Two-electron density-matrix bounds for the propadienylidene radical anion (H₂CCC⁻) with C2–C3 at 1.9 Å, (11e, 10o)

The model geometry is planar C2v, with these bond lengths in Å: C1–C2 1.37; C2–C3 1.28; C1–H1, C1–H2 1.10. Angles: C1–C2–C3 180°, H1–C1–C2 122°. From there C2–C3 is set to 1.9 Å, the pieces moving rigidly. H is the Coulomb Hamiltonian of 11 electrons in the 10 natural orbitals of a ²B₁ CASSCF/cc-pVDZ solution, with 5 inner orbitals (4 a₁, 1 b₂) kept full. This finite model is defined by its integrals in double precision, and its lower bounds say nothing about the continuum.

Orbitals (C2v labels; main atomic weights):
1 (a₁): C3 2s
2 (a₁): σ(C1–C2); C1 2p 37%, C2 2s 28%, C2 2p 20%
3 (a₁): σ(C2–C3); C3 2p 36%, C2 2p 31%, C2 2s 29%
4 (b₁): π(C1–C2); C1 2p 57%, C2 2p 41%
5 (b₂): in-plane π(C2–C3); C2 2p 51%, C3 2p 45%
6 (b₁): C3 2pπ
7 (b₂): in-plane π*(C2–C3); C3 2p 53%, C2 2p 43%
8 (b₁): π*(C1–C2); C2 2p 58%, C1 2p 36%
9 (a₁): σ*(C2–C3); C3 2p 59%, C2 2s 24%
10 (a₁): σ*(C1–C2); C2 2p 37%, C1 2s 23%, C1 2p 22%

The determinant Φ with occupations |2222210000⟩ and unpaired spins up lies at −114.4403 hartree. E is H's lowest doublet eigenvalue, in millihartree (mEh) from there, and −E will be called the correlation energy. How closely does each positivity condition bound E, and what does it forbid?

Energy bounds are rounded outwards (lower ones down, upper ones up). The gaps and percentages that follow come from the printed numbers, and are rounded down where marked ≥.

⟨H⟩ is linear in the one- and two-electron density matrices (the moments), so its minimum under conditions that every state obeys is a lower bound, here certified in interval arithmetic. The minimizing moments are called the optimum. With annihilators a, occupations n = a†a and their total N, ⟨B†B⟩ ≥ 0 for any linear combination B of monomials aa (D), a†a† (Q) or a†a (G). For aaa (T1) or a†aa (T2), the three-electron terms cancel in ⟨B†B + BB†⟩ ≥ 0. With S_z = S = 1/2, the sum rules are ⟨X(N↑ − 6)⟩ = ⟨X(N↓ − 5)⟩ = ⟨XS₊⟩ = 0 for X = 1 or a†a. They fix 15 ↑↑, 30 ↑↓ and 10 ↓↓ electron pairs, and 6, 20 and 10 hole pairs. The 2,144 distinct moments fill blocks of these sizes.
operators | A₁ | A₂ | B₁ | B₂
D, Q, ΔS_z = 0 | 38 | 12 | 30 | 20
D, Q, ΔS_z = ±1 | 14 | 6 | 15 | 10
G, ΔS_z = 0 | 76 | 24 | 60 | 40
G, ΔS_z = ±1 | 38 | 12 | 30 | 20
T1, ΔS_z = ±1/2 | 135 | 90 | 129 | 96
T1, ΔS_z = ±3/2 | 30 | 30 | 34 | 26
T2, ΔS_z = ±1/2 | 455 | 270 | 417 | 308
T2, ΔS_z = ±3/2 | 135 | 90 | 129 | 96

H couples Φ by V = 149 mEh to a function with occupations |2222012000⟩ that lies Δ = 280 above it, so those two alone reach about Δ/2 − √(V² + Δ²/4) = −64. Full CI (7,028 ²B₁ functions) gives a state Ψ with the leading weights |2222210000⟩ 0.751, |2222012000⟩ 0.085, |2222111000⟩ 0.047, |2212111010⟩ 0.023, |2220210200⟩ 0.017, |2202210020⟩ 0.0089 and occupations 1.988, 1.979, 1.927, 1.920, 1.716, 0.999, 0.288, 0.085, 0.078, 0.019. Another doublet lies only about 76 mEh higher, so an optimum may resemble a mixture of states more than Ψ. Ψ proves E ≤ −189.83 and is numerically exact, so a lower bound's gap to that is its own slack. Among cheaper upper bounds, CISD (198 functions) gives −162, CISDT (1,027 functions) gives −171.2 and CISDTQ (2,994 functions) gives −188.34, with excitations counted by orbital occupations.

In the ladder, Pauli caps each spin orbital at one electron. An eigenvalue is the least value of a condition's mean square over B with coefficients of norm 1, and the last column has those below −10⁻⁵ of the next two conditions, at each optimum.
conditions | E ≥ | gap | gap over −E | seconds | eigenvalues
D | −10853 | 10663.17 | 5617% | 4.6 | Q −4.5, G −25
D+Pauli | −6968 | 6778.17 | 3571% | 4.2 | Q −1.0, G −8.0
DQ | −2418 | 2228.17 | 1174% | 4.7 | G −3.1, T1 −0.50
DG | −262.7 | 72.87 | 38% | 5.7 | Q −0.11, T1 −0.10
DQG | −229.7 | 39.87 | 21% | 6.4 | T1 −0.020, T2 −0.030
DQG+T1 | −209.9 | 20.07 | 11% | 11 | T2 −0.012
DQG+T2 | −192.74 | 2.91 | 1.5% | 75 | T1 −0.00041
DQG+T1+T2 | −192.73 | 2.90 | 1.5% | 70 | –

D alone lets orbital 2 [σ(C1–C2)] hold 5.41 electrons, and Pauli closes 36% of the D gap.

The D+Pauli optimum violates Q, for example on orbitals 2 [σ(C1–C2)] and 4 [π(C1–C2)]. For B = a†₂↑a†₄↑, B†B = (1−n₂↑)(1−n₄↑) = 1 − n₂↑ − n₄↑ + n₂↑n₄↑ has the mean 0.001 in Ψ, but −0.961 in that optimum. In all, Q closes 67% of the D+Pauli gap. Imposing this inequality alone gives E ≥ −6862, or 2.3% of the gain from Q. All of Q on these 2 orbitals gives E ≥ −6498, or 10% of that gain.

The DQ optimum violates G, for example on orbitals 5 [in-plane π(C2–C3)] and 7 [in-plane π*(C2–C3)]. For B = a†₅↓a₇↓, B†B = (1−n₅↓)n₇↓ = n₇↓ − n₅↓n₇↓ has the mean 0.118 in Ψ, but −1.349 in that optimum. In all, G closes 98% of the DQ gap. Imposing this inequality alone gives E ≥ −2414, or 0.2% of the gain from G. All of G on these 2 orbitals gives E ≥ −2399, or 0.9% of that gain.

The DG optimum violates Q, for example on orbitals 1 [C3 2s], 5 [in-plane π(C2–C3)] and 7 [in-plane π*(C2–C3)]. Take B₁ = a†₅↓a†₇↑ and B₂ = a†₁↑a†₁↓.
rounded mean of | Ψ | DG
B₁†B₁ = (1−n₅↓)(1−n₇↑) = 1 − n₅↓ − n₇↑ + n₅↓n₇↑ | 0.022 | 0.053
B₂†B₂ = (1−n₁↑)(1−n₁↓) = 1 − n₁↑ − n₁↓ + n₁↑n₁↓ | 0.004 | 0.024
B₁†B₂ = a₇↑a₅↓a†₁↑a†₁↓ = a†₁↑a†₁↓a₇↑a₅↓ | 0.004 | 0.057
In the last column the cross term's size exceeds the Cauchy–Schwarz limit √(0.053×0.024) = 0.036. For B = B₁ − B₂, ⟨B†B⟩ = 0.053 + 0.024 − 2×0.057 = −0.037, against 0.018 in Ψ. In all, Q closes 45% of the DG gap. Imposing this 2×2 block alone gives E ≥ −262.4, or 0.9% of the gain from Q. All of Q on these 3 orbitals gives E ≥ −259.7, or 9.1% of that gain.

The DQG optimum violates T1, for example on orbitals 4 [π(C1–C2)], 6 [C3 2pπ] and 8 [π*(C1–C2)]. For B = a₈↓a₆↓a₄↓ (braces are anticommutators), {B†, B} = n₄↓n₆↓n₈↓ + (1−n₄↓)(1−n₆↓)(1−n₈↓) = 1 − n₄↓ − n₆↓ − n₈↓ + n₄↓n₆↓ + n₄↓n₈↓ + n₆↓n₈↓ has the mean 0.004 in Ψ, but −0.011 in that optimum. In all, T1 closes 50% of the DQG gap. Imposing this inequality alone gives E ≥ −229.5, or 1.0% of the gain from T1. All of T1 on these 3 orbitals gives E ≥ −229.5, or 1.0% of that gain.

The DQG optimum violates T2, for example on orbitals 3 [σ(C2–C3)], 4 [π(C1–C2)], 6 [C3 2pπ], 8 [π*(C1–C2)] and 9 [σ*(C2–C3)]. Take B₁ = a†₃↑a₆↑a₄↑ and B₂ = a†₉↑a₈↑a₄↑.
rounded mean of | Ψ | DQG
{B₁†, B₁} = (1−n₃↑)n₄↑n₆↑ + n₃↑(1−n₄↑)(1−n₆↑) = n₃↑ − n₃↑n₄↑ − n₃↑n₆↑ + n₄↑n₆↑ | 0.033 | 0.036
{B₂†, B₂} = n₄↑n₈↑(1−n₉↑) + (1−n₄↑)(1−n₈↑)n₉↑ | 0.015 | 0.003
{B₁†, B₂} = [n₄↑ + (1−n₄↑)]a†₆↑a†₉↑a₈↑a₃↑ = a†₆↑a†₉↑a₈↑a₃↑ | 0.009 | 0.020
In the last column the cross term's size exceeds the Cauchy–Schwarz limit √(0.036×0.003) = 0.010. For B = B₁ − 2B₂, ⟨B†B + BB†⟩ = 0.036 + 4×0.003 − 4×0.020 = −0.032, against 0.057 in Ψ. In all, T2 closes 93% of the DQG gap. Imposing this 2×2 block alone gains next to nothing. All of T2 on these 5 orbitals gives E ≥ −227.4, or 6.2% of the gain from T2.

The DQG+T1 optimum violates T2, for example on orbitals 1 [C3 2s] and 5 [in-plane π(C2–C3)]. For B = a†₁↑a₅↓a₁↓, {B†, B} = (1−n₁↑)n₁↓n₅↓ + n₁↑(1−n₁↓)(1−n₅↓) = n₁↑ − n₁↑n₁↓ − n₁↑n₅↓ + n₁↓n₅↓ has the mean 0.0016 in Ψ, but −0.0008 in that optimum. In all, T2 closes 86% of the DQG+T1 gap. Imposing this inequality alone gains next to nothing. All of T2 on these 2 orbitals gains next to nothing.

The optima's moments, here and above, are uncertified. In this selection, n with no arrow counts both spins, and S is an orbital's spin.
rounded mean of | Ψ | DQG+T1+T2 | DQG+T1 | DQG | DQ
n₁ | 1.988 | 1.987 | 1.978 | 1.970 | 1.122
n₂ | 1.979 | 1.978 | 1.974 | 1.969 | 1.360
n₃ | 1.927 | 1.921 | 1.909 | 1.904 | 1.222
n₄ | 1.920 | 1.916 | 1.908 | 1.903 | 1.333
n₅ | 1.716 | 1.713 | 1.701 | 1.695 | 1.052
n₆ | 0.999 | 0.998 | 1.003 | 1.019 | 1.016
n₇ | 0.288 | 0.292 | 0.304 | 0.305 | 1.033
n₈ | 0.085 | 0.091 | 0.100 | 0.110 | 1.005
n₉ | 0.078 | 0.084 | 0.100 | 0.097 | 1.007
n₁₀ | 0.019 | 0.020 | 0.023 | 0.028 | 0.850
a†₇↑a†₇↓a₅↓a₅↑ | −0.277 | −0.274 | −0.267 | −0.263 | −0.559
a†₈↑a†₈↓a₄↓a₄↑ | −0.144 | −0.144 | −0.149 | −0.153 | −0.024
a†₉↑a†₉↓a₃↓a₃↑ | −0.111 | −0.114 | −0.117 | −0.121 | −0.038
S₅·S₆ | −0.025 | −0.026 | −0.031 | −0.037 | −0.144
S₆·S₇ | −0.022 | −0.023 | −0.024 | −0.030 | −0.272

So −192.73 ≤ E ≤ −189.83. CISD provably holds at least 162/229.7 ≥ 70.5% of the correlation energy by DQG, and 162/192.73 ≥ 84.0% by DQG+T1+T2.